Pairing of 6 active spin-½ fermions in momentum shells of a periodic square: quasi-spin bounds

Above three frozen levels, the model keeps four levels at ε = 0, 1, 4, 5 (in model units), with room for Ω = 4, 8, 4, 4 time-reversed pairs. All 6 spin-½ fermions are paired (seniority 0). With p_j pairs in level j, and S₊ = Σ S_j₊ creating a pair in any state,
H = 2 p₂ + 8 p₃ + 10 p₄ − G S₊S₋, G = 0.25.
Bound the lowest energy E in this sector.

Bounds are rounded outwards (lower ones down, upper ones up), and the terms that go into them to the safe side. Gaps come from the printed numbers, unless stated otherwise.

The levels are quasi-spins 2, 4, 2, 2, with S_j₊S_j₋ = p_j(Ω_j − p_j + 1). The Fermi sea p = (3, 0, 0, 0) gives E ≤ 0 − 0.25·(3·2) = −1.5. The total quasi-spin is ≤ 10, so its Casimir gives S₊S₋ ≤ 3·18 = 54 and E ≥ 0 − 0.25·54 = −13.5. The state φ that attains 54 fills each level to 3/20, and has energy (3/20)·88 − 13.5 ≤ −0.30.

Cooper pairs as bosons. Since p_j ≥ S_j₊S_j₋/Ω_j, Cauchy–Schwarz shows that each pair has at least the energy z, for any z < 0 with G Σ Ω_j/(2ε_j − z) ≤ 1. At z = −2.574 that sum is 0.25·(4/2.574 + 8/4.574 + 4/10.574 + 4/12.574) < 1, so E ≥ 3·(−2.574) ≥ −7.73.

Two-level pieces. Write H as a sum of three pieces, each with one step of the spectrum and a share of G, so that E is at least the sum of their minima. With q pairs above level k, a piece is tridiagonal in q, for two quasi-spins that Perron–Frobenius makes maximal.
k | piece | quasi-spins | q | lowest ≥
1 | 2 q − 0.1075 S₊S₋ | 2, 8 | 0 to 3 | −2.157
2 | 6 q − 0.14 S₊S₋ | 6, 4 | 0 to 3 | −4.949
3 | 2 q − 0.0025 S₊S₋ | 8, 2 | 0 to 3 | −0.106
Piece 1 has diagonal (−0.645, −0.365, 0.345, 1.485) and off-diagonal −0.1075·(√96, √180, √168). Shifted by 2.157, its pivots are 1.51, 1.06, 0.536, 0.023 > 0.
Piece 2 has diagonal (−4.2, 1.8, 8.36, 15.48) and off-diagonal −0.14·(√240, √308, √216). Shifted by 4.949, its pivots are 0.749, 0.469, 0.427, 11 > 0.
Piece 3 has diagonal (−0.105, 1.915, 3.945, 5.985) and off-diagonal −0.0025·(√168, √180, √96). Shifted by 0.106, its pivots are 0.00100, 0.971, 4.05, 6.1 > 0.
Summing all three, E ≥ −7.22.

Cauchy–Schwarz. With weights w = 0.362, 0.443, 0.107, 0.088 of sum 1, S₊S₋ ≤ Σ S_j₊S_j₋/w_j, so H ≥ Σ f_j(p_j) with convex f_j:
f₁ = −(0.25/0.362) p(5 − p), increments −2.76, −1.38, 0, 1.38
f₂ = 2 p − (0.25/0.443) p(9 − p), increments −2.51, −1.39, −0.26, 0.87, 2.00, 3.13, 4.26, 5.39
f₃ = 8 p − (0.25/0.107) p(5 − p), increments −1.35, 3.33, 8.00, 12.67
f₄ = 10 p − (0.25/0.088) p(5 − p), increments −1.36, 4.32, 10.00, 15.68
The 3 smallest increments end at −1.39 (next: −1.38) and give p = (1, 2, 0, 0), so E ≥ −2.763 − 3.901 + 0 + 0 ≥ −6.67.

Barta. No off-diagonal element of H is positive, so E is at least the least local energy Hψ/ψ of any ψ > 0. With the amplitude Π x_j^p_j on each placement of the 3 pairs, Hψ/ψ = Σ 2ε_j p_j − G[3 + (Σ p_j/x_j)(Σ (Ω_j − p_j) x_j)]. For x = 1, 0.5627, 0.2434, 0.2047, the five lowest of the 20 fillings p and the highest are
(3, 0, 0, 0): 0 − 0.25·(3 + 3·7.294) ≥ −6.221
(0, 3, 0, 0): 6 − 0.25·(3 + 5.3315·8.6059) ≥ −6.221
(0, 0, 3, 0): 24 − 0.25·(3 + 12.3254·9.5638) ≥ −6.220
(0, 0, 0, 3): 30 − 0.25·(3 + 14.6556·9.6799) ≥ −6.217
(0, 0, 2, 1): 26 − 0.25·(3 + 13.1022·9.6025) ≥ −6.204
(1, 0, 0, 2): 20 − 0.25·(3 + 10.7704·8.8846) ≥ −4.673
So E ≥ −6.221.

The projected BCS state (S₁₊ + 0.57 S₂₊ + 0.23 S₃₊ + 0.19 S₄₊)³|0⟩/3! has a squared norm of about 40.6, the t³ coefficient of (1 + t)⁴ (1 + 0.3249 t)⁸ (1 + 0.0529 t)⁴ (1 + 0.0361 t)⁴. It has ⟨p⟩ ≈ 1.56, 1.26, 0.111, 0.0765 and, from unrounded values, Σ 2ε_j⟨p_j⟩ ≤ 4.16711 and ⟨S₊S₋⟩ ≥ 40.34135, so E ≤ 4.16711 − 0.25·40.34135 ≤ −5.9182. Barta's least and greatest local energies Hψ/ψ for a converged ψ > 0 (20 components, 8 ms) give −5.9214 ≤ E ≤ −5.9213, with ⟨p⟩ ≈ 1.57, 1.25, 0.108, 0.0745. That upper bound is a gain of 4.4213 on the sea, of which this projected state misses 0.070%.

The column G = 0.25 gives the gap from each lower bound above to −5.9213, as a share of that gain. The other two use their own gains, and retuned, unrounded bounds.
method | G = 0.0625 | G = 0.25 | G = 1 | time
Casimir | 1744% | 171% | 31% | <1 ms
bosons | 158% | 41% | 17% | 50 ms
two-level pieces | 117% | 29% | 1.8% | 30 ms
Cauchy–Schwarz | 1.7% | 17% | 14% | 30 ms
Barta | 68% | 6.8% | 0.48% | 10 ms